Bazley's bounds for two particles on a 4-sphere, with Rydberg-dressed repulsion

Two spin-½ fermions on the surface of a 4-sphere in ℝ⁵ have H = −½(∇₁² + ∇₂²) + V, with V = 50/(1 + r⁶) along the chord r, for unit radius. E is the second level of symmetry ¹Fᵉ, whose states are functions of r times (ζ₁z₂ − ζ₂z₁)(ζ₁² − ζ₂²), with ζ = x + iy.

Bounds are rounded outwards (lower ones down, upper ones up). Gaps come from the printed numbers.

Write the state as f(r) times the free state with orbital momenta 1 and 3. On f, H = 11 + K + V, and means ⟨…⟩ have the weight r⁷(4 − r²)³ on [0, 2]. Here Krᵏ = ¼k(k + 14) rᵏ − k(k + 6) rᵏ⁻², so Kr² = −16 + 8r². ⟨Krᵏ⟩ = 0 gives ⟨r²⟩ = 2, ⟨r⁴⟩ = 40/9, ⟨r⁶⟩ = 32/3, ⟨r⁸⟩ = 896/33 and ⟨r¹⁰⟩ = 7168/99.

K has eigenfunctions f₀ = 1 and f₁ = 1 − (1/2)r², at 0 and 8, and ⟨f₁²⟩ = ⟨1 − r² + (1/4)r⁴⟩ = 1 − 2 + 10/9 = 1/9. If P projects on the first n, Schwarz's inequality gives Bazley's V ≥ P(PV⁻¹P)⁻¹P. K plus this smaller operator is an n × n matrix with all other levels untouched, so its levels are lower bounds. V⁻¹ = (1 + r⁶)/50 needs
⟨f₀|1 + r⁶|f₀⟩ = ⟨1 + r⁶⟩ = 1 + 32/3 = 35/3
⟨f₀|1 + r⁶|f₁⟩ = ⟨1 − (1/2)r² + r⁶ − (1/2)r⁸⟩ = 1 − 1 + 32/3 − 448/33 = −32/11
⟨f₁|1 + r⁶|f₁⟩ = ⟨1 − r² + (1/4)r⁴ + r⁶ − r⁸ + (1/4)r¹⁰⟩ = 19/11.
Normalized, V⁻¹ ≈ [[0.2333, −0.1745], [−0.1745, 0.3109]], which is inverted before rounding.
For n = 2, inverting and adding K gives [[7.389, 4.148], [4.148, 13.545]], with second eigenvalue 10.467 + √(3.078² + 4.148²) ≈ 15.632 < 18, so E − 11 ≥ 15.632.

Rayleigh–Ritz in the same functions gives upper bounds. Here are the bounds on E − 11, with gaps relative to V's shift of this level, about 9.07.
n | lower | upper | gap
2 | 15.632 | 25.456 | 108%
3 | 16.785 | 17.376 | 6.5%
4 | 16.954 | 17.113 | 1.8%
8 | 17.07284 | 17.07335 | 0.0056%
16 | 17.073312694 | 17.073312711 | 1.9×10⁻⁷%
32 | 17.07331271010 | 17.07331271012 | 2.2×10⁻¹⁰%
Altogether 28.07331271010 ≤ E ≤ 28.07331271012.